Testing eight moments of four fermion modes

The c are fermion operators, and n = c†c. Does any state have these means?
  (a) ⟨n₁⟩ = 0.6, ⟨n₂⟩ = 0.1, ⟨n₄⟩ = 0.6, ⟨n₁n₃⟩ = 0.5, ⟨n₁n₄⟩ = 0.1, ⟨n₃n₄⟩ = 0.2, ⟨n₄c†₁c₂⟩ = 0.2, ⟨c†₁c†₂c₄c₃⟩ = −0.3
  (b) ⟨n₁⟩ = 0.7, ⟨n₂⟩ = 0.4, ⟨n₄⟩ = 0.4, ⟨n₁n₃⟩ = 0.3, ⟨n₁n₄⟩ = 0, ⟨n₃n₄⟩ = 0.3, ⟨n₄c†₁c₂⟩ = 0.4, ⟨c†₁c†₂c₄c₃⟩ = 0.2
  (c) ⟨n₁⟩ = 0.4, ⟨n₂⟩ = 0.1, ⟨n₄⟩ = 0.9, ⟨n₁n₃⟩ = 0.2, ⟨n₁n₄⟩ = 0.2, ⟨n₃n₄⟩ = 0.1, ⟨n₄c†₁c₂⟩ = −0.2, ⟨c†₁c†₂c₄c₃⟩ = −0.3
  (d) ⟨n₁⟩ = 0.66, ⟨n₂⟩ = 0.5, ⟨n₄⟩ = 0.6, ⟨n₁n₃⟩ = 0.6, ⟨n₁n₄⟩ = 0.38, ⟨n₃n₄⟩ = 0.52, ⟨n₄c†₁c₂⟩ = −0.4, ⟨c†₁c†₂c₄c₃⟩ = −0.26

(a) For A = x₁·c†₁c₄c₃ + x₂·n₂c₁ + x₃·n₄c₂ with real x, every state has ⟨A†A + AA†⟩ = xᵀMx ≥ 0 (the T2 condition). Here Mᵢⱼ is the real part of ⟨Oᵢ†Oⱼ + OⱼOᵢ†⟩, for the operators O in A. The given means are real, so the adjoint of each operator has the same mean:
  M₁₁ = ⟨n₁⟩ − ⟨n₁n₃⟩ − ⟨n₁n₄⟩ + ⟨n₃n₄⟩; M₁₂ = 0; M₁₃ = ⟨c†₁c†₂c₄c₃⟩
  M₂₂ = ⟨n₂⟩; M₂₃ = −⟨n₄c†₁c₂⟩
  M₃₃ = ⟨n₄⟩
With the given numbers, M = [[0.2, 0, −0.3], [0, 0.1, −0.2], [−0.3, −0.2, 0.6]]. No principal 2 × 2 minor is negative. Completing squares,
  10xᵀMx = (x₂ − 2x₃)² + (1/2)(2x₁ − 3x₃)² − (5/2)x₃².

The squared forms are independent, so a negative coefficient makes xᵀMx negative for some x, and no state has these means. For example, A = n₂c₁ + n₄c₂ + c†₁c₄c₃ demands ⟨n₁⟩ + ⟨n₂⟩ + ⟨n₄⟩ − ⟨n₁n₃⟩ − ⟨n₁n₄⟩ + ⟨n₃n₄⟩ − 2⟨n₄c†₁c₂⟩ + 2⟨c†₁c†₂c₄c₃⟩ ≥ 0, but 0.6 + 0.1 + 0.6 − 0.5 − 0.1 + 0.2 − 2·0.2 + 2·(−0.3) = −0.1.

(b) With the given numbers, M = [[0.7, 0, 0.2], [0, 0.4, −0.4], [0.2, −0.4, 0.4]]. Completing squares,
  10xᵀMx = 4(x₂ − x₃)² + (1/7)(7x₁ + 2x₃)² − (4/7)x₃².

No state has these means: A = −2n₂c₁ − 2n₄c₂ + c†₁c₄c₃ demands ⟨n₁⟩ + 4⟨n₂⟩ + 4⟨n₄⟩ − ⟨n₁n₃⟩ − ⟨n₁n₄⟩ + ⟨n₃n₄⟩ − 8⟨n₄c†₁c₂⟩ − 4⟨c†₁c†₂c₄c₃⟩ ≥ 0, but 0.7 + 4·0.4 + 4·0.4 − 0.3 + 0.3 − 8·0.4 − 4·0.2 = −0.1.

(c) With the given numbers, M = [[0.1, 0, −0.3], [0, 0.1, 0.2], [−0.3, 0.2, 0.9]]. Completing squares,
  10xᵀMx = (x₁ − 3x₃)² + (x₂ + 2x₃)² − 4x₃².

No state has these means: A = −n₂c₁ + n₄c₂ + 2c†₁c₄c₃ demands 4⟨n₁⟩ + ⟨n₂⟩ + ⟨n₄⟩ − 4⟨n₁n₃⟩ − 4⟨n₁n₄⟩ + 4⟨n₃n₄⟩ + 2⟨n₄c†₁c₂⟩ + 4⟨c†₁c†₂c₄c₃⟩ ≥ 0, but 4·0.4 + 0.1 + 0.9 − 4·0.2 − 4·0.2 + 4·0.1 + 2·(−0.2) + 4·(−0.3) = −0.2.

(d) With the given numbers, M = [[0.2, 0, −0.26], [0, 0.5, 0.4], [−0.26, 0.4, 0.6]]. Completing squares,
  50xᵀMx = (5x₂ + 4x₃)² + (1/10)(10x₁ − 13x₃)² − (29/10)x₃².

No state has these means: A = −n₂c₁ + n₄c₂ + c†₁c₄c₃ demands ⟨n₁⟩ + ⟨n₂⟩ + ⟨n₄⟩ − ⟨n₁n₃⟩ − ⟨n₁n₄⟩ + ⟨n₃n₄⟩ + 2⟨n₄c†₁c₂⟩ + 2⟨c†₁c†₂c₄c₃⟩ ≥ 0, but 0.66 + 0.5 + 0.6 − 0.6 − 0.38 + 0.52 + 2·(−0.4) + 2·(−0.26) = −0.02.